Li²⁺ in a spherical cavity with a harmonic potential: local-energy bounds

In atomic units, H = −½∇² − 3/r + 0.125r² acts in the 3D continuum region r < 1.5, with ψ = 0 at r = 1.5. Bound E, the second level with ℓ = 0, from both sides. Levels are counted within that sector.

Bounds, including intermediate ones, are rounded outwards (lower ones down, upper ones up). Gaps and shortfalls come from the printed numbers.

The term 0.125r² is at least 0. Removing the wall at r = 1.5 lowers every level, to the Coulomb level n = 2, so E ≥ −3²/(2·2²) = −1.125. A share 0.72 of the kinetic energy holds −3/r above its level n = 1, −4.5/0.72. The other 0.28 sees the empty cavity, whose second level exceeds 8.772, so E ≥ 0.28·8.772 − 4.5/0.72 ≥ −3.794. The tangent 3/r ≤ (1/8)/r² + 18 turns the empty cavity's Bessel order 1/2 into 0. That function's second positive zero exceeds 5.52, so E ≥ 5.52²/4.5 − 18 ≥ −11.23.

Put r = 1.5x and write the radial function as f(x). On 0 < x < 1,
  Hf = [−64x f″ − 128f′ − (576 − 81x³)f]/(288x).
The boundary condition is f(1) = 0. Any such f with one simple node and a bounded local energy e = Hf/f is the second eigenfunction of H − e, with eigenvalue 0, so E lies between the extremes of e. The node is put at x = 5/14. For e to stay finite, f needs f′(0) = −(9/2)f(0) (the cusp), f″(1) = −2f′(1) and f″(5/14) = −(28/5)f′(5/14).

The simplest choice is f = 83750 − 376875x + 420025x² + 6940x³ − 216552x⁴ + 82712x⁵ = (1 − x)(5 − 14x)(16750 − 11725x − 7450x² + 5908x³). Then e = (3719360 − 2350720x − 682086x² − 316575x³ − 201150x⁴ + 159516x⁵)/(1608000 − 1125600x − 715200x² + 567168x³), which is least at x = 1 and greatest near x = 0.56, so 0.98 ≤ E ≤ 2.49.

Degree 6 allows:
  f = (1 − x)(5 − 14x)(1500 − 1050x − 775x² + 824x³ − 175x⁴) = 7500 − 33750x + 37075x² + 4145x³ − 27381x⁴ + 14861x⁵ − 2450x⁶,
  f′ = −33750 + 74150x + 12435x² − 109524x³ + 74305x⁴ − 14700x⁵,
  f″ = 74150 + 24870x − 328572x² + 297220x³ − 73500x⁴,
  288x·Hf = 5203200x − 24538560x² + 33267660x³ − 15495414x⁴ + 1028739x⁵ + 1746945x⁶ − 2217861x⁷ + 1203741x⁸ − 198450x⁹,
  e = (346880 − 317760x + 39092x² + 5250x³ − 20925x⁴ + 22248x⁵ − 4725x⁶)/(144000 − 100800x − 74400x² + 79104x³ − 16800x⁴).
Expand both polynomials in x^j(1 − x)^(6 − j):
j | numerator | denominator | ratio
0 | 346880 | 144000 | 2.409
1 | 1763520 | 763200 | 2.311
2 | 3653492 | 1581600 | 2.310
3 | 3921618 | 1653504 | 2.372
4 | 2254977 | 926112 | 2.435
5 | 644996 | 266112 | 2.424
6 | 70060 | 31104 | 2.252
The denominators are positive, so f has no other zero and e is a weighted mean of the ratios. Rows 6 and 4 prove 2.252 ≤ E ≤ 2.435.

Degree 7 does better:
  f = (1 − x)(5 − 14x)(750 − 525x − 365x² + 331x³ + 7x⁴ − 36x⁵) = 3750 − 16875x + 18650x² + 1240x³ − 11364x⁴ + 4321x⁵ + 782x⁶ − 504x⁷,
  f′ = −16875 + 37300x + 3720x² − 45456x³ + 21605x⁴ + 4692x⁵ − 3528x⁶,
  f″ = 37300 + 7440x − 136368x² + 86420x³ + 23460x⁴ − 21168x⁵,
  288x·Hf = 2558400x − 11694720x² + 14135430x³ − 3117531x⁴ − 3080262x⁵ + 1456344x⁶ − 630180x⁷ + 350001x⁸ + 63342x⁹ − 40824x¹⁰,
  e = (170560 − 131520x − 34982x² + 27489x³ − 2943x⁴ + 8937x⁵ + 189x⁶ − 972x⁷)/(72000 − 50400x − 35040x² + 31776x³ + 672x⁴ − 3456x⁵).
Expand both polynomials in x^j(1 − x)^(7 − j):
j | numerator | denominator | ratio
0 | 170560 | 72000 | 2.3689
1 | 1062400 | 453600 | 2.3422
2 | 2757658 | 1174560 | 2.3478
3 | 3849379 | 1620576 | 2.3753
4 | 3096393 | 1289376 | 2.4015
5 | 1424182 | 594816 | 2.3943
6 | 349080 | 148608 | 2.3490
7 | 36758 | 15552 | 2.3636
Rows 1 and 4, rounded outwards, prove 2.3421 ≤ E ≤ 2.4015. Subdivision sharpens that to 2.3542 ≤ E ≤ 2.3821, with e least near x = 0.19.

The next level in the sector is Δ ≈ 10.2 higher. Polynomials that share a numerical solution's node, near x = 0.3569, are fitted to flatten e about its energy. Checked exactly, they give:
degree | lower | upper | gap/Δ | seconds
7 | 2.358 | 2.386 | 0.0027 | 0.009
9 | 2.37220 | 2.37251 | 3.0e-5 | 0.02
11 | 2.3723610 | 2.3723647 | 3.6e-7 | 0.02

At E ≈ 2.372 the eigenfunction's series begins 1 − 4.5x + 4.97x² + 0.275x³ − 2.71x⁴ + 0.526x⁵, and f/3750 begins 1 − 4.5x + 4.97x² + 0.331x³ − 3.03x⁴ + 1.15x⁵. The printed f of degree 7 has ⟨r⟩ ≈ 0.8132, against 0.8135 for the eigenfunction (both uncertified). Its bounds are 0.0027 Δ apart, while its mean energy is only 5.6e-7 Δ below E (from unrounded values). With the node held at 5/14, the fit of degree 11 gives only 2.353 ≤ E ≤ 2.380, a gap of 0.0026 Δ. The comparison bounds fall short of the best upper bound by 0.34 Δ (free atom), 0.60 Δ (shared kinetic energy) and 1.3 Δ (inverse-square tangent).

Local-energy bounds on the same level as the outer wall moves:
outer wall's r | lower | upper
1.05 | 8.673 | 8.674
1.35 | 3.680 | 3.681
1.5 | 2.372 | 2.373
1.95 | 0.407 | 0.408